A nuclear rotor with a frozen quasiparticle at spin 33/2: bounds from sums of squares

A rigid core with rotational constants a_k = 3, 2, 5 carries a fixed angular momentum j = (0, 0, 13/2). Its energy is Σ a_k (S_k − j_k)², less the constant 211.25. On the 34 states of S = 33/2, with [S_x, S_y] = iS_z,
H = 3 S_x² + 2 S_y² + 5 S_z² − 65 S_z.
Bound the lowest eigenvalue E.

Bounds are rounded outwards (lower ones down, upper ones up). Gaps and percentages come from the printed numbers, unless stated otherwise.

A coherent state along the unit vector n has ⟨S_x²⟩ = 264 n_x² + 8.25, so ⟨H⟩ = 792 n_x² + 528 n_y² + 1320 n_z² − 1072.5 n_z + 82.5. At n = (0, √0.541671, 0.677), E ≤ 247.415. At the unrounded minimum the curvatures of ⟨H⟩/S are 32.00 and 51.99, so harmonic fluctuations would lower its 247.4141 by (√51.99 − √32.00)²/4, to 246.8107 (uncertified). With m the projection on the unrounded best n, the states m = 31/2 and 29/2 lie 42.0 and 84.1 above m = 33/2, and |⟨33/2|H|29/2⟩| ≈ 7.18. Mixing m ≥ 29/2 gives E ≤ 246.7813, m ≥ 25/2 gives E ≤ 246.7357 and m ≥ 17/2 gives E ≤ 246.7331.

Berezin–Lieb. H is an integral over coherent-state projectors, which resolve the identity, of a function found by S_x → 17.5 n_x and S_x² → 17.5·18 n_x² − 8.75. So E is at least that function's minimum on the sphere. The function is 945 n_x² + 630 n_y² + 1575 n_z² − 1137.5 n_z − 87.5. Adding −630 (n² − 1) and completing squares, E ≥ −87.5 + 630 − 568.75²/945 ≥ 200.196.

Real squares. Adding −2 times the Casimir S_x² + S_y² + S_z² = 288.75 gives H − 577.5 = S_x² + 3 S_z² − 65 S_z. Completing each square, E ≥ 577.5 − 32.5²/3 ≥ 225.416. Equality would need the sharp values S_x = 0 and S_z ≈ 10.8, against ΔS_x ΔS_y ≥ |⟨S_z⟩|/2 ≈ 5.4.

Complex squares are positive too, and bring in the commutators:
A = 1.001 S_x + 0.031 iS_y, A†A = 1.002001 S_x² + 0.000961 S_y² − 0.031031 S_z,
B = 3.001 S_z − 32.4845, B†B = 9.006001 S_z² − 194.971969 S_z + 1055.24274025.
With −1.999 times the Casimir,
H − 577.21125 = 1.001 S_x² + 0.001 S_y² + 3.001 S_z² − 65 S_z = A†A/1.001 + B†B/3.001 + r S_y² − 32.4845²/3.001,
where r = 0.001 − 0.031²/1.001 ≈ 4.0×10⁻⁵ > 0. So E ≥ 577.21125 − 32.4845²/3.001 ≥ 225.580.

Diagonalization gives E ≤ 246.73303, which is about 0.681 below the best coherent state's 247.4141. Gaps are shares of that 0.681. The ground state's unrounded moments give ⟨A†A/1.001⟩ ≈ 11, ⟨B†B/3.001⟩ ≈ 11 and ⟨r S_y²⟩ ≈ 0.0061. The harmonic estimate is too high by 11%. The best sums of squares of polynomials of degree d in the spin give these bounds, beside the (uncertified) moments of their dual solutions. Each row has its own certificate, which isn't printed, so d = 1 can beat the rounded squares above.
d | operators | E ≥ | gap | ⟨S_x²⟩ | ⟨S_y²⟩ | ⟨S_z²⟩ | ⟨S_z⟩ | time
1 | 4 | 225.58779 | 3105% | 0.17 | 171.41 | 117.17 | 10.82 | 20 ms
2 | 9 | 246.68223 | 7.5% | 10.63 | 151.20 | 126.92 | 11.11 | 50 ms
3 | 16 | 246.72818 | 0.71% | 10.75 | 151.52 | 126.48 | 11.09 | 0.1 s
4 | 25 | 246.73284 | 0.028% | 10.73 | 151.53 | 126.49 | 11.09 | 0.4 s
exact | – | 246.73302 | – | 10.73 | 151.53 | 126.50 | 11.09 | –

For other spins, with the linear terms multiplied by S/16.5, the energy, that scale and each method's gap are below. The row S = 33/2 uses the figures above, and the others unrounded ones.
S | E ≤ | scale | Berezin–Lieb | real squares | d = 1 | d = 2
4 | 23.941 | 0.412 | 3094% | 1124% | 1092% | 2.2%
8 | 71.423 | 0.293 | 8144% | 3482% | 3429% | 57%
33/2 | 246.734 | 0.681 | 6834% | 3130% | 3105% | 7.5%
33 | 878.544 | 1.46 | 6213% | 2945% | 2932% | 1.2%
66 | 3296.659 | 3.01 | 5931% | 2861% | 2855% | 0.31%